Delsarte–Yudin bounds for 112 particles on the sphere S² with the softened repulsion 1/(r² + 0.04)^(3/2)

N = 112 classical particles lie on the unit sphere in ℝ³, and r is the chord between two. The energy E sums 1/(r² + 0.04)^(3/2) over all 6216 pairs, and E₀ is its minimum.

Bounds are rounded outwards (lower ones down, upper ones up). Gaps come from the printed bounds, and shares of the gap are rounded so that they add up.

With t = x·y = 1 − r²/2, a pair has f(t) = 1/(2.04 − 2t)^(3/2). The zonal polynomials of S² are P₁ = t, P₂ = (3t² − 1)/2, P₃ = (5t³ − 3t)/2, P₄ = (35t⁴ − 30t² + 3)/8, P₅ = (63t⁵ − 70t³ + 15t)/8, P₆ = (231t⁶ − 315t⁴ + 105t² − 5)/16, … By the addition theorem, each structure factor S_k = 1 + (1/56) Σ_pairs P_k(t) is a sum of squares. For h = Σ c_k P_k,
E = 6272 c₀ − 56 h(1) + Σ_pairs (f − h) + 56 Σ_(k≥1) c_k S_k,
so E₀ ≥ 6272 c₀ − 56 h(1) if h ≤ f and c₁, c₂, … ≥ 0.

Where should h touch f? The uniform moments are ⟨t^j⟩ = 0, 1/3, 0, 1/5, 0, 1/7, 0, 1/9, 0, … If S₁ to S_m vanished, a particle's 111 partners would have Σ t^j = 112⟨t^j⟩ − 1 = −1, 109/3, −1, 107/5, −1, 15, −1, 103/9, −1, … up to j = m. Rule m, the Gauss or Radau quadrature for these sums, puts w partners at each root t of a polynomial. As f's derivatives are nonnegative, its Hermite interpolant there is an h ≤ f. Each has c_k ≥ 0, and proves E₀ ≥ 56 Σ w f. The last column is the rule's own 1 + Σ w P_(m+1)(t), which no real configuration can make negative. The table skips some m, and its entries are calculated from the unrounded t and w.
m | polynomial | t (w) | f(t) | lower bound | S_(m+1)
1 | 111t + 1 | −0.009 (111) | 0.3387 | 2105 | −54
2 | (t + 1)(165t − 53) | −1 (27.74), 0.321 (83.26) | 0.1231, 0.6053 | 3013 | −60
3 | 162t² + 3t − 53 | −0.581 (55.48), 0.563 (55.52) | 0.1745, 1.144 | 4098 | −42
4 | (t + 1)(265t² − 100t − 53) | −1 (12.32), −0.297 (56.85), 0.674 (41.82) | 0.1231, 0.2340, 1.738 | 4899 | −44
5 | 515t³ + 15t² − 303t − 3 | −0.777 (30.8), −0.010 (49.29), 0.758 (30.91) | 0.1468, 0.3383, 2.630 | 5739 | −34
7 | 840t⁴ + 35t³ − 705t² − 15t + 69 | −0.863 (19.27), −0.347 (36.13), 0.326 (36.14), 0.842 (19.46) | 0.1369, 0.2212, 0.6111, 4.724 | 6979 | −30
13 | 3861t⁷ + 429t⁶ − 6039t⁵ − 495t⁴ + 2655t³ + 135t² − 285t − 5 | −0.950 (7.12), −0.746 (15.39), −0.416 (21.01), −0.017 (23.01), 0.382 (21.05), 0.713 (15.55), 0.924 (7.87) | 0.1279, 0.1506, 0.2054, 0.3346, 0.6934, 2.080, 11.85 | 8701 | −19
18 | degree 10 | −1 (1.03), −0.933 (6.23), …, 0.571 (13.76), 0.788 (10.34), 0.935 (6.04) | 0.1231, 0.1295, …, 1.176, 3.161, 14.30 | 8913.0 | −2.1
19 | degree 10 | −0.984 (2.43), −0.906 (6.39), …, 0.573 (13.64), 0.788 (10.29), 0.935 (6.03) | 0.1247, 0.1323, …, 1.183, 3.171, 14.31 | 8913.6 | 16
At m = 20, the rule has a root outside (−1, 1). Rule 19 has S₂₁ = 12, S₂₂ = −13, S₂₃ = 0.92, S₂₄ = −0.79, S₂₅ = −0.47.

For an explicit h of degree 5, round the nodes to −0.8, −0.8, 0, 0, 0.8, 0.8 (doubled where h is tangent). Calculated unrounded and shown to 5 decimals, f's divided differences are
order 0: 0.144, 0.144, 0.34321, 0.34321, 3.42627, 3.42627
order 1: 0.11868, 0.24901, 0.50471, 3.85382, 23.3609
order 2: 0.16292, 0.31963, 4.18639, 24.38384
order 3: 0.19588, 2.41673, 25.24682
order 4: 1.38803, 14.26881
order 5: 8.05049
h = 0.144 + 0.11868(t + 0.8) + 0.16292(t + 0.8)² + 0.19588(t + 0.8)²t + 1.38803(t + 0.8)²t² + 8.05049(t + 0.8)²t²(t − 0.8)
= 0.34321 + 0.50471t − 2.75718t² − 2.73559t³ + 7.82842t⁴ + 8.05049t⁵
= 0.98983 + 2.31357 P₁ + 2.63526 P₂ + 2.48376 P₃ + 1.78935 P₄ + 1.02228 P₅.
Here f − h = (t + 0.8)²t²(t − 0.8)² f⁽⁶⁾(ξ)/720 ≥ 0, h(1) = 11.2341 and E₀ ≥ 5579.

Rule 19 violates S₂₂ ≥ 0. Linear programs go further, with h ≤ f proved in interval arithmetic.
degree | k > 19 held at S_k ≈ 0 | nearest shells t (w) with w ≥ 0.01, uncertified | lower bound | next S_k ≤ −0.002 (k ≤ 48) | seconds
22 | 22 | 0.574 (13.58), 0.788 (10.28), 0.935 (6.03) | 8913.8 | S₂₃ = −9.7 | 0.2
23 | 22, 23 | 0.575 (13.44), 0.789 (10.25), 0.935 (6.02) | 8914.0 | S₂₄ = −8.9 | 0.2
24 | 22, 23, 24 | 0.582 (12.79), 0.79 (10.13), 0.935 (6.01) | 8915.0 | S₂₅ = −7.1 | 0.1
25 | 21, 22, 23, 24, 25 | 0.59 (11.72), 0.791 (10.01), 0.935 (5.99) | 8915.7 | S₂₆ = −9.9 | 0.1
48 | 21, 22, 23, 24, 25, 26, 27, 28, 29, 30, 31, 32, 33, 36, 37, 38, 41, 42, 43, 44, 45, 46, 47, 48 | 0.752 (5.55), 0.813 (5.54), 0.936 (5.86) | 8921.3 | – | 0.5

The best of 1000 numerical descents has, numerically, the point group D5, 12 kinds of site and the Delaunay coordinations 5 (×12), 6 (×100), with t from −1 to 0.944. Its verified energy gives 8921.3 ≤ E₀ ≤ 8938.2. Random positions average 13994, so the correlation energy (the amount that the upper bound saves) is 5056. Relative to the correlation energy, the gap is 135% at degree 1, 117% at 2, 96% at 3, 80% at 4, 63% at 5, 39% at 7, 4.7% at 13, 0.50% at 18, 0.49% at 19, 0.48% at 22, 0.48% at 23, 0.46% at 24, 0.45% at 25 and 0.33% at 48.

Of the remaining gap of 16.9, Σ (f − h) supplies 46.5% (all shares are uncertified, and from unrounded values). Here the trial's pairs are assigned to the relaxed optimum's nearest shell in t, for the first 7 of 22:
r | partners, relaxed | partners, trial | share of gap
0.358 | 5.86 | 5.89 | 43.1%
0.612 | 5.54 | 5.63 | 2.6%
0.704 | 5.55 | 5.63 | 0.5%
0.915 | 10.1 | 9.91 | 0.3%
1.027 | 5.06 | 5.8 | under 0.1%
1.174 | 6.91 | 4.91 | under 0.1%
1.215 | 6.48 | 8.21 | under 0.1%
The S_k supply 53.5%, with 24.7% from those that the next table leaves out. Forbidding P_k at degree 48 adds the last column to the relative gap. A 0 means zero within the solvers' tolerance.
k | c_k | relaxed S_k | trial S_k | share of gap | loss
1 | 4.56 | 0 | 0 | 0% | 155%
2 | 5.97 | 0 | 9.0×10⁻⁵ | 0.2% | 127%
15 | 0.333 | 0 | 0.056 | 6.2% | 2.2%
17 | 0.0737 | 0 | 0.078 | 1.9% | 0.49%
18 | 0.0205 | 0 | 0.54 | 3.7% | 0.065%
19 | 0 | 5.7 | 8.7 | 0% | 0
20 | 0 | 11 | 4.5 | 0% | 0
21 | 0.0105 | 0 | 0.98 | 3.4% | 0.032%
22 | 0.0239 | 0 | 1.1 | 8.6% | 0.083%
24 | 0.0424 | 0 | 0.34 | 4.8% | 0.077%

No slack term can exceed the gap, so a ground state has every r ≥ 0.16 (by interval bounds on the last f − h; the trial's least is 0.336) and S₁ ≤ 16.9/(56c₁) ≤ 0.067, or |Σx| ≤ 2.8.